Raising a lower bound a few Pauli strings at a time: 4 electrons in 5 orbitals of vinylborane with its H4–C1–C2–B dihedral at 20°

Vinylborane (C₂H₅B, SMILES C=CB, with its heavy atoms numbered from the left), turned about its C1–C2 bond so that the dihedral H4–C1–C2–B is 20° (from 0°). Bond lengths in Å: C1–C2 1.33; B–H8 1.17. We keep 4 electrons in 5 atom-centred combinations of RHF/6-31G* orbitals, and freeze the other 18. They are 1 = sp(B→H8), 2 = s(H8), 3 = p(C1), 4 = p(C2), 5 = p(B).

We keep only the states in which each of the orbital pairs (1, 2) and (3, 4) holds one up and one down electron. Orbital 5 stays empty. Each electron is then a qubit, which is 0 in the first orbital of its pair and 1 in the second. Qubits 1 and 2 are the pairs' up electrons, and 3 and 4 their down electrons. Leaving out states can only raise the energy, so a lower bound for these qubits is not one for the whole active space. In Pauli strings, with rounded coefficients in millihartree and without its constant or any very small terms, H is defined as the average of this sum and its image under the exchange of qubits 1 ↔ 3 and 2 ↔ 4:
−844 X1 + 12 Z1 − 318 X2 − 6 Z2 − 14 Z1Z2 + 13 X1X3 + 3 X1Z3 + 140 Z1Z3 − 14 Z1Z4 + 6 X2X4 + 141 Z2Z4

E₀ is the lowest eigenvalue of this H. Its energy is linear in the moments, the expectation values of Pauli strings. As H is real, we can take the state to be real, so that strings with an odd number of Y's have moment zero. We also average the state over the exchange, so that a string and its image have the same moment. Minimizing ⟨H⟩ over all values of the moments that meet a chosen set of necessary conditions is a semidefinite program, and gives a lower bound (the moment or sum-of-squares hierarchy, or bootstrap).

The conditions that we impose are:
- Box bounds: every moment is within ±1.
- The square O†O has ⟨O†O⟩ ≥ 0 for every real combination O of the operators in a chosen basis, so that their moment matrix ⟨A†B⟩ is positive semidefinite. The basis can hold 1 and any string on one or two qubits, times i if it has an odd number of Y's. Products follow from X² = Y² = Z² = 1, XY = iZ, YZ = iX and ZX = iY. A moment enters the program when it first appears in H or in a condition, so a larger basis can bring new unknowns. So we test a candidate on the known part of its matrix, leaving out the operators whose products with it are new moments.

This H is small enough to diagonalize, so we do that first. To make a trial state, we take the main kets of the exact lowest state, and optimize and round their amplitudes. This trial state, which we don't normalize, gives an upper bound. Its kets give the qubits in order, with Z = 1 on 0 and Z = −1 on 1.
ψ = 50|1100⟩ + 50|0110⟩ + 50|1001⟩ + 50|0011⟩ + 43|1110⟩ + 43|1011⟩ + 42|0100⟩ + 42|0001⟩ + 33|1000⟩ + 33|0010⟩ + 32|1101⟩ + 32|0111⟩ + 28|0000⟩ + 28|1010⟩ + 28|1111⟩ + 26|0101⟩
Its energy is U ≈ −1184.564. By the gap we mean U minus the lower bound, and by a gain or loss a rise or fall of the lower bound. We also use E₀ to judge our progress and decide when to stop.

We start with these operators in the basis:
Basis: 1
The bound is then −1511.

At each step we look for single operators or small groups that would rule out the current minimizer, and shortlist them, mainly by cheap estimates that use ψ. We try each candidate by solving again, and keep the one that raises the bound most per operator. Those that we show or work through are picked afterwards: the winner, and a sample that favours large gains and violations. Choices are made before rounding, and ties or very near ties are broken arbitrarily. Gains, losses and computed bounds follow from the rounded gaps, so a very small gain or loss shows as zero. Moments, matrix entries, weights and other diagnostics are each rounded from unrounded values, so they can disagree in the last digits, or show as zero when small. Numbers are computed in floating point unless they are called proved. Proved bounds are rounded outwards, and the windows between them come from the printed numbers. By the minimizer we mean the optimal moments, taken near their analytic centre if they aren't unique.

The dual solution is a certificate: it writes ⟨H⟩ as the bound plus nonnegative terms, such as weighted squares. A term's slack is its value in ψ, so the slacks add up to the gap and show where the bound, or ψ, falls short. In a tight certificate, an operator's square can therefore have a large weight only if the operator nearly annihilates ψ. A certificate's split into squares isn't unique, so squares that we quote in different places can come from different splits. In tables, O combines the new operators, and perhaps some already in the basis, so that its square has a negative average at the minimizer.

Step 1. The gap is 326. We try 22 candidates, and show 7.
Terms with most slack, taking at most one from each block: 140(1 + ⟨Z1Z3⟩) has 117; 141(1 + ⟨Z2Z4⟩) has 84.
The off-diagonal moments that lower the minimizer's energy most, relative to ψ, are ⟨X2⟩ = 1 (0.91 in ψ; coefficient −318 in ⟨H⟩, counting every term with this moment), ⟨X1X3⟩ = −1 (1.00 in ψ; coefficient 13 in ⟨H⟩), ⟨X2X4⟩ = −1 (1.00 in ψ; coefficient 6 in ⟨H⟩) and ⟨X1⟩ = 1 (0.987 in ψ; coefficient −844 in ⟨H⟩).
add | O | ⟨O†O⟩ | in ψ | gain
X1, iY1Z3 | X1 − 0.7 iY1Z3 − 0.7 | −0.82 | 0.37 | 128
X2, iY2Z4 | X2 − 0.7 iY2Z4 − 0.7 | −0.82 | 0.13 | 111
Z2, Z3, Z4 | Z2 − Z3 + Z4 − 1 | −8.0 | 3.1 | 33
Z3, Z1Z3, Z2Z3 | Z3 + Z1Z3 − Z2Z3 + 1 | −8.0 | 3.6 | 39
X4, iZ2Y4 | X4 − 0.7 iZ2Y4 − 0.7 | −0.82 | 0.13 | 111
Z4, Z1Z4, Z2Z4 | Z4 + Z1Z4 − Z2Z4 − 1 | −8.0 | 3.1 | 33
Z4, Z2Z4, Z3Z4 | Z4 − Z2Z4 + Z3Z4 − 1 | −8.0 | 3.1 | 33
We keep X1 and iY1Z3. To see why X1 and the constant go together, note that X1|1110⟩ = |0110⟩. These kets have amplitudes 43 and 50 in ψ, so they cancel in X1 − 0.86. Its square averages to 0.043 in ψ, against 1.0 for X1 alone. The new certificate has X1 in the square of X1 − 0.16 iY1Z3 − 0.99, with weight 428, and its cross terms with X1 supply all of the coefficient −844 of ⟨X1⟩ in ⟨H⟩.

Step 2. The gap is 198.0. We try 22 candidates, and show 10.
Terms with most slack: 141(1 + ⟨Z2Z4⟩) has 84; 318(1 − ⟨X2⟩) has 28.
Off the diagonal, the energy is lowered most by ⟨X2⟩ = 1 (0.91 in ψ; coefficient −318 in ⟨H⟩), ⟨X1X3⟩ = −1 (1.00 in ψ; coefficient 13 in ⟨H⟩) and ⟨X2X4⟩ = −1 (1.00 in ψ; coefficient 6 in ⟨H⟩).
The minimizer has ⟨Z1⟩ = −1 (−0.01 in ψ) and ⟨X1Z3⟩ = −1 (−0.01 in ψ; coefficient 3 in ⟨H⟩). For O = Z1 + 0.7 iY1Z3 + 0.7,
⟨O†O⟩ = 1.98 + 1.4⟨X1Z3⟩ + 1.4⟨Z1⟩ = 1.98 − 1.40 − 1.40 = −0.82, against 1.9 in ψ.
Adding Z1 would constrain ⟨Z1⟩ and ⟨X1Z3⟩, whose box-bound terms have slack 12 + 3 = 15. It gains 13.9.
Other candidates:
add | O | ⟨O†O⟩ | in ψ | gain
iY1 | iY1 − 0.7 X1 + 0.7 iY1Z3 | −1.0 | 1.8 | 12.0
X2, iY2Z4 | X2 − 0.7 iY2Z4 − 0.7 | −0.82 | 0.13 | 111.2
X3 | X1 + X3 − 1 | −2.9 | 1.1 | 25.3
X3, X1X3 | X1 + X3 − X1X3 − 1 | −7.9 | 0.11 | 26.0
X4, iZ2Y4 | X4 − 0.7 iZ2Y4 − 0.7 | −0.82 | 0.13 | 111.2
iY1Z2, iY1Z4 | X1 + iY1Z2 + iY1Z4 | −3.0 | 2.2 | 28.0
Z1Z2 | X1 + Z1Z2 − 1.4 | −1.6 | 1.2 | 11.6
X1X3 | X1 − X1X3 − 1 | −2.9 | 1.1 | 26.0
iY2Z4, Z2Z4 | Z2Z4 − 0.7 iY2Z4 + 0.7 | −0.82 | 0.13 | 111.2
We keep X2 and iY2Z4. Note that X2|1000⟩ = |1100⟩. These kets have amplitudes 33 and 50 in ψ, so they cancel in X2 − 0.66. Its square averages to 0.23 in ψ, against 1.0 for X2 alone. The new certificate has X2 in the square of X2 − 0.41 iY2Z4 − 0.91, with weight 174, and its cross terms with X2 supply all of the coefficient −318 of ⟨X2⟩ in ⟨H⟩.

Step 3. The gap is 86.8. We try 29 candidates, and show 7.
Terms with most slack: 13(1 + ⟨X1X3⟩) has 26; 14(1 − ⟨Z1Z2⟩) has 14.
Off the diagonal, the energy is lowered most by ⟨X1X3⟩ = −1 (1.00 in ψ; coefficient 13 in ⟨H⟩), ⟨X2X4⟩ = −1 (1.00 in ψ; coefficient 6 in ⟨H⟩) and ⟨X1Z3⟩ = −1 (−0.01 in ψ; coefficient 3 in ⟨H⟩).
The minimizer has ⟨Z1Z4⟩ = 1 (0.00 in ψ) and ⟨X2⟩ = 0.91. For O = Z2Z3 + 0.9 X2 − 1.4,
⟨O†O⟩ = 3.77 − 2.8⟨Z1Z4⟩ − 2.52⟨X2⟩ = 3.77 − 2.80 − 2.29 = −1.32, against 1.5 in ψ.
Adding Z2Z3 would bring in the new moments ⟨X1Z2Z3⟩ and ⟨Z1Z2X4⟩, and constrain ⟨Z1Z4⟩, whose box-bound term has slack 14. It gains 8.1.
Other candidates:
add | O | ⟨O†O⟩ | in ψ | gain
iY1, iY1Z4 | X1 − iY1 + iY1Z4 | −3.0 | 2.9 | 32.7
iY2, iZ1Y2 | X2 + iY2 + iZ1Y2 | −3.0 | 2.9 | 31.1
X3 | X1 + X3 − 1 | −2.9 | 1.1 | 25.2
X4 | X2 + X4 − 1 | −2.7 | 1.3 | 9.9
X1X3 | X1 − X1X3 − 1 | −2.9 | 1.1 | 26.0
iY1X3 | X1 − 0.7 iY1X3 − 0.7 | −0.80 | 0.58 | 3.0
We keep X1X3. Note that X1X3|1110⟩ = X1|1100⟩. These kets have amplitudes 43 and 50 in ψ, so they cancel in X1X3 − 0.86 X1. Its square averages to 0.043 in ψ, against 1.0 for X1X3 alone. The new certificate has X1X3 in the square of X1 − 0.72 X1X3 − 0.16 iY1Z3 − 0.26, with weight 291, and its cross terms with X1X3 supply −422 of the coefficient −844 of ⟨X1⟩ in ⟨H⟩.

Step 4. The gap is 60.8. We try 29 candidates, and show 10.
(a) The minimizer has ⟨Z2⟩ = 1 (0.01 in ψ), ⟨Z1⟩ = −1 (−0.01 in ψ), ⟨Z1Z2⟩ = 1 (0.00 in ψ), ⟨Z1Z4⟩ = 1 and ⟨Z2Z4⟩ = −0.41. For O = iY2 + iY2Z3 + 0.9 X2 − 0.9 iY2Z4,
⟨O†O⟩ = 3.62 + 2⟨Z1⟩ − 3.6⟨Z2⟩ − 1.8⟨Z1Z4⟩ − 1.8⟨Z1Z2⟩ + 1.62⟨Z2Z4⟩ = 3.62 − 2.00 − 3.60 − 1.80 − 1.80 − 0.66 = −6.24, against 2.9 in ψ.
Adding iY2 and iY2Z3 would bring in the new moments ⟨Y1Y2⟩, ⟨X1Y2Y3⟩ and ⟨Y1Y2Z3⟩, and constrain ⟨Z1Z2⟩, ⟨Z1Z4⟩, ⟨Z1⟩ and ⟨Z2⟩, whose box-bound terms have slack 14 + 14 + 12 + 6 = 46. They gain 31.1, and separately they gain 5.9 and 19.4.
(b) For O = iZ1Y2 + 0.8 X2 − 0.8 iY2Z4,
⟨O†O⟩ = 2.28 − 1.6⟨Z1Z2⟩ − 1.6⟨Z1Z4⟩ + 1.28⟨Z2Z4⟩ = 2.28 − 1.60 − 1.60 − 0.52 = −1.44, against 1.7 in ψ.
Adding iZ1Y2 would bring in the new moments ⟨Y1Y2⟩ and ⟨Y1Y2X3⟩, and constrain ⟨Z1Z2⟩ and ⟨Z1Z4⟩, whose box-bound terms have slack 14 + 14 = 28. It gains 19.4.
Gains from other candidates: iY1, iY1Z2 and iY1Z4 → 45.7; iY1 and iY1Z4 → 35.7; X4 → 9.9; iY1Z2 → 16.2; iY1Z4 → 16.2; iY2Z3 → 19.4; Z2Z3 → 13.5; X2X4 → 12.0.
We keep iZ1Y2. The new certificate has iZ1Y2 in the square of X2 − 0.71 iY2Z4 + 0.33 iZ1Y2 − 0.93, with weight 21.

Step 5. The gap is 41.4. We try 32 candidates, and show 8.
Terms with most slack: 6.0(1 + ⟨X2X4⟩) has 12; 12(1 + ⟨Z1⟩) has 12; 6.0(1 − ⟨Z2⟩) has 6.
(a) The minimizer has ⟨Z1⟩ = −1 (−0.01 in ψ) and ⟨Z1Z3⟩ = −0.16. For O = iY1 − 0.7 X1 + 0.7 iY1Z3,
⟨O†O⟩ = 1.98 + 2.8⟨Z1⟩ + 0.98⟨Z1Z3⟩ = 1.98 − 2.80 − 0.16 = −0.98, against 1.8 in ψ.
Adding iY1 would bring in the new moment ⟨Y1Y2Z4⟩, and constrain ⟨Z1⟩ and ⟨X1Z3⟩, whose box-bound terms have slack 11.9 + 3.0 = 14.9. It gains 14.8.
(b) The minimizer has ⟨X1X3⟩ = 1. For O = X1X3 − 0.7 iX1Y3 − 0.7,
⟨O†O⟩ = 1.98 + 1.4⟨Z1⟩ − 1.4⟨X1X3⟩ = 1.98 − 1.40 − 1.40 = −0.82, against 0.56 in ψ.
Adding iX1Y3 would bring in the new moment ⟨X1Y2Y3Z4⟩, and constrain ⟨Z1⟩ and ⟨X1Z3⟩, whose box-bound terms have slack 11.9 + 3.0 = 14.9. It gains 14.8.
Gains from other candidates: Z1 → 14.8; iY2 → 11.7; Z2 and Z2Z3 → 14.0; X4 → 11.1; Z1X3 → 3.0; X2X4 → 12.0.
We keep iY1.

Step 6. The gap is 26.56. We try 35 candidates, and show 6.
Off the diagonal, the energy is lowered most by ⟨X2X4⟩ = −1 (1.00 in ψ; coefficient 6 in ⟨H⟩) and ⟨X2⟩ = 0.929 (0.913 in ψ; coefficient −318 in ⟨H⟩).
add | O | ⟨O†O⟩ | in ψ | gain
iY2 | iY2 + 0.8 X2 − 0.8 iY2Z4 | −1.4 | 1.7 | 5.98
X4 | X2 + X4 − 1 | −2.7 | 1.3 | 11.08
iY1Z2 | iY1Z2 − 0.6 iY1 − 0.6 iY1Z3 − 0.5 iZ1Y2 | −1.4 | 1.0 | 11.14
X2X4 | X2 − X2X4 − 1 | −2.7 | 1.3 | 12.00
Y2Y4, iZ2Y4 | Y2Y4 + iY2Z4 + iZ2Y4 | −2.7 | 1.3 | 20.00
iZ2Y4, Z2Z4 | iY2Z4 + iZ2Y4 − Z2Z4 | −2.7 | 1.3 | 19.55
We keep X2X4. Note that X2X4|1000⟩ = X2|1001⟩. These kets have amplitudes 33 and 50 in ψ, so they cancel in X2X4 − 0.66 X2. Its square averages to 0.23 in ψ, against 1.0 for X2X4 alone. The new certificate has X2X4 in the square of X2 − 0.68 X2X4 − 0.37 iY2Z4 − 0.25, with weight 105, and its cross terms with X2X4 supply −141 of the coefficient −318 of ⟨X2⟩ in ⟨H⟩.

Step 7. The gap is 14.56. We try 40 candidates, and show 10.
Terms with most slack: 6.0(1 − ⟨Z2⟩) has 5.9; the square of iY2Z4 − 0.98 X2 − 0.64 iZ1Y2 + 0.89 + … with weight 6.2 has 4.7; 3.7(1 − ⟨Z1Z4⟩) has 3.7.
(a) The minimizer has ⟨Z1Z2⟩ = −0.37 (0.00 in ψ) and ⟨X2X4⟩ = 1. For O = X2 − 0.9 X4 − 0.3 iZ1Y2,
⟨O†O⟩ = 1.9 − 1.8⟨X2X4⟩ + 0.6⟨Z1Z2⟩ = 1.900 − 1.800 − 0.222 = −0.122, against 0.10 in ψ.
Adding X4 would bring in the new moments ⟨X1X4⟩ and ⟨Y2Y4⟩. It gains 3.70.
(b) The minimizer has ⟨Z2⟩ = 1 (0.01 in ψ) and ⟨Z2Z4⟩ = −0.37. For O = iY2 + 0.8 X2 − 0.8 iY2Z4,
⟨O†O⟩ = 2.28 − 3.2⟨Z2⟩ + 1.28⟨Z2Z4⟩ = 2.28 − 3.20 − 0.47 = −1.39, against 1.7 in ψ.
Adding iY2 would bring in the new moments ⟨X2Z4⟩ and ⟨Y1Y2Z3⟩, and constrain ⟨Z2⟩, whose box-bound term has slack 5.9. It gains 5.98.
Gains from other candidates: Z2 and Z2Z4 → 5.97; X1X2 → 4.22; X1Z2 → 5.03; iY1Z2 → 11.13; Z1Z2 → 6.52; Z2Z3 → 8.08; iX2Y4 → 5.82; iY2X4 and Y2Y4 → 13.73.
We keep iY1Z2. Note that iY1Z2|0010⟩ = iZ1Y2|1110⟩. These kets have amplitudes 33 and 43 in ψ, so they cancel in iY1Z2 − 0.77 iZ1Y2. Its square averages to 0.21 in ψ, against 1.0 for iY1Z2 alone. The new certificate has iY1Z2 in the square of X2 + 0.7 X1 − 0.7 iY1Z2 + 0.67 iZ1Y2 − 1.6 + …, with weight 18.

If a square averages to −v at the minimizer, forcing it up to zero should raise the bound by about kv²/2, where k is its stiffness. A new operator often gains more than that, since it allows other squares too. One extra solve gives the stiffness of every square: 1/k = gᵀ(∇²Φ)⁻¹g, where g is the gradient of that average with respect to the independent moments, and Φ = −μ Σ log det is the interior-point solver's barrier, summed over the blocks and scalar inequalities, at the central path's point with μ = gap/200. These estimates can be a poor guide, so we leave them out at steps where box bounds account for much of the gap, and out of a step's table, or its set of worked examples, if that has an estimate far above the gap.

Step 8. The gap is 3.43. We try 45 candidates, and show 9.
Terms with most slack: the square of X2 − 0.95 iY1Z2 + 0.89 iZ1Y2 − 1.03 + … with weight 9.5 has 3.0.
Off the diagonal, the energy is lowered most by ⟨X1Z3⟩ = −0.06 (−0.01 in ψ; coefficient 3 in ⟨H⟩).
add | lowest eigenvector of the enlarged matrix | eigenvalue −v | eigenvector's square in ψ | k | kv²/2 | gain
iY2 | 0.7 X2 − 0.4 iY2Z4 + 0.4 iY2 − 0.2 + … | −0.21 | 0.16 | 240 | 5.3 | 2.58
Z2 | 0.6 X2X4 + 0.3 Z2 + 0.2 X2 − 0.8 + … | −0.092 | 0.089 | 1200 | 5.1 | 1.68
Z4, Z2Z4 | 0.7 Z2Z4 − 0.5 iY2Z4 − 0.4 Z4 + 0.4 + … | −0.17 | 0.15 | 300 | 4.3 | 2.33
X1Z2 | 0.8 X1 − 0.5 X2X4 − 0.3 X1Z2 − 0.2 X2 + … | −0.078 | 0.11 | 1300 | 4.0 | 1.32
iZ1Y3 | 0.6 iY1Z3 − 0.6 iZ1Y3 − 0.3 X2X4 + 0.2 + … | −0.010 | 0.016 | 4300 | 0.22 | 0.58
X1Z4 | 0.7 X1 − 0.6 X2X4 − 0.3 X1Z4 − 0.05 iZ1Y2 + … | −0.074 | 0.10 | 1500 | 4.1 | 1.35
iY1Z4 | 0.7 iY1Z2 − 0.5 iZ1Y2 + 0.4 iY1Z4 − 0.4 iY1 + … | −0.17 | 0.16 | 390 | 5.6 | 2.78
iX2Y4 | 0.8 X2X4 + 0.3 iX2Y4 − 0.3 X1X3 − 0.3 + … | −0.12 | 0.10 | 740 | 5.3 | 2.08
X2Z4 | 0.7 X2 − 0.5 X2X4 − 0.4 X2Z4 − 0.4 iY2Z4 + … | −0.17 | 0.15 | 290 | 4.2 | 2.32
We keep iY1Z4.

Step 9. The gap is 0.645. We try 43 candidates, and show 10.
Terms with most slack: the square of X1 + 0.77 iY1Z2 − 0.68 iZ1Y2 − 1.41 + … with weight 20 has 0.52.
Off the diagonal, the energy is lowered most by ⟨X2⟩ = 0.9149 (0.9131 in ψ; coefficient −318 in ⟨H⟩) and ⟨X1Z3⟩ = −0.029 (−0.013 in ψ; coefficient 3 in ⟨H⟩).
add | eigenvector | −v | in ψ | k | kv²/2 | gain
iY2 | 0.8 X2 − 0.3 iY2Z4 − 0.3 X1X3 + 0.1 iY2 + … | −0.017 | 0.016 | 8300 | 1.2 | 0.535
Z2, Z4 | 0.7 X2X4 + 0.1 Z2 + 0.1 Z4 − 0.7 + … | −0.022 | 0.017 | 4700 | 1.1 | 0.529
Z3, X1Z3 | 0.5 X1 − 0.5 X1Z3 + 0.5 Z3 − 0.5 + … | −0.016 | <0.0001 | 860 | 0.11 | 0.048
iY4, X2Z4 | 0.7 X2Z4 − 0.7 iY4 − 0.1 X2 + 0.1 iY2Z4 + … | −0.022 | 0.017 | 4600 | 1.1 | 0.508
Z4 | 0.7 X2X4 + 0.08 Z4 − 0.7 + … | −0.0066 | 0.0059 | 40000 | 0.87 | 0.346
Y1Y2 | 0.7 iY1Z2 + 0.5 Y1Y2 + 0.3 iY1Z4 − 0.1 iZ1Y2 + … | −0.015 | 0.013 | 2300 | 0.26 | 0.546
Z1X3 | 0.6 X1 − 0.5 Z1X3 + 0.5 iY1 − 0.3 + … | −0.010 | 0.0004 | 2400 | 0.12 | 0.057
Y1Y4 | 0.6 iY1Z4 + 0.6 Y1Y4 + 0.3 iY1Z2 − 0.2 X2 + … | −0.018 | 0.010 | 180 | 0.029 | 0.542
Y1Y4, iX2Y4, iY2X4 | 0.7 X2X4 − 0.4 X1X3 − 0.4 iY1Z4 − 0.3 Y1Y4 + … | −0.032 | 0.023 | 220 | 0.11 | 0.543
X2Z4 | 0.7 X2 − 0.6 X2X4 − 0.3 iY2Z4 − 0.1 X2Z4 + … | −0.013 | 0.011 | 12000 | 1.0 | 0.507
We keep Y1Y2.

With 11 operators added, the bound is −1184.663 and the gap is 0.099. We stop here, because little is left to gain in this way.

Putting every allowed operator into the basis would leave a gap of 0.018.

To see which of the first 8 choices still matter, we take each out of the final basis in turn:
operators | gain when added | loss if removed now
X1, iY1Z3 | 128 | 166.7
X2, iY2Z4 | 111.2 | 12.00
X1X3 | 26.0 | 28.88
iZ1Y2 | 19.4 | 0.001
iY1 | 14.8 | 20.80
X2X4 | 12.00 | 12.00
iY1Z2 | 11.13 | 5.84
iY1Z4 | 2.78 | 2.858

A cheaper search takes the candidate with the highest score per operator at each step, without trying the others. Let −v be the lowest eigenvalue that the candidate's block would have at the minimizer, and s the average in ψ of that eigenvector's square. From the same start, each score picks up to 11 operators, and stops sooner if it finds no candidate that fits. These are its picks, and the gap after each:
By the violation v: Z1, Z2 and Z3 → 286.7; Z4 → 280.6; X1, X3 and X1X3 → 251.5; X2, X4 and X2X4 → 239.4; iY1Z3 → 111.4.
By the relative violation v/(v + s): X2 and iY2Z4 → 215.3; X2X4 → 203.3; iY2 → 197.3; Z2X4 → 197.3; iZ1Y2 → 172.2; Z1Z2 → 170.1; iX1Y2 → 159.6; iY2X3 → 130.7; Z1Z4 → 129.5; Z2Z4 → 129.0.
By their product v²/(v + s): Z1, Z2 and Z4 → 292.9; Z3 and Z1Z3 → 280.5; X1, X3 and X1X3 → 123.4; X2, X4 and X2X4 → 111.4.
The search above left 0.099 after 11 operators.

For a proof in whole numbers, we take the conditions that we chose, and leave out operators or split blocks wherever that loses little. We then search for whole numbers near their sum-of-squares certificate for 20⟨H⟩, by lattice reduction and simulated annealing, having found nothing good enough for 4⟨H⟩ or 10⟨H⟩. Each Gram matrix W below is given by its lower triangle. It is positive semidefinite, since in Gaussian elimination every pivot is positive, and so Σ W_AB ⟨A†B⟩ ≥ 0.

X1: 8574
1: −6731 6921
iY1Z2: 118 −536 2101
Y1Y2: 39 −413 1921 1758
X1X3: −1709 182 0 0 1501
X2: 0 −719 488 439 0 1390
iY1Z4: 111 −277 845 772 0 195 341
X2X4: 0 167 0 −3 0 −540 0 329
iY2Z4: 0 289 −188 −169 2 −565 −75 221 230
iY1Z3: −1400 1103 −29 −15 277 0 −22 −2 0 229
iY1: −103 135 −42 −37 −30 0 −18 −4 0 17 5
Pivots: 8574, 1637, 1979, 0.68, 277, 206, 0.54, 0.09, 0.13, 0.23, 0.24

Subtract the averages of all these from 20⟨H⟩. For example, these coefficients of 20⟨H⟩ split as follows:
⟨X1⟩: −16880 = −16880 (Gram matrices)
⟨X2⟩: −6360 = −6360 (Gram matrices)
⟨X1X3⟩: 260 = 364 (Gram matrices) − 104 (remainder)
⟨X1Z3⟩: 60 = 60 (Gram matrices)
⟨X2X4⟩: 120 = 334 (Gram matrices) − 214 (remainder)
⟨Z2Z4⟩: 2820 = 2820 (Gram matrices)
The remainder is −23379 − 104⟨X1X3⟩ − 214⟨X2X4⟩, which by the box bounds is at least −23697.
So E₀ ≥ −23697/20. The computed bound was −1184.663, so this shorter proof gives up 0.187.

With the trial state, we have proved −1184.850 ≤ E₀ ≤ −1184.563, a window of 0.287. Our earlier diagonalization gave E₀ ≈ −1184.582, so the lower bound is off by 0.268 and the upper by 0.019.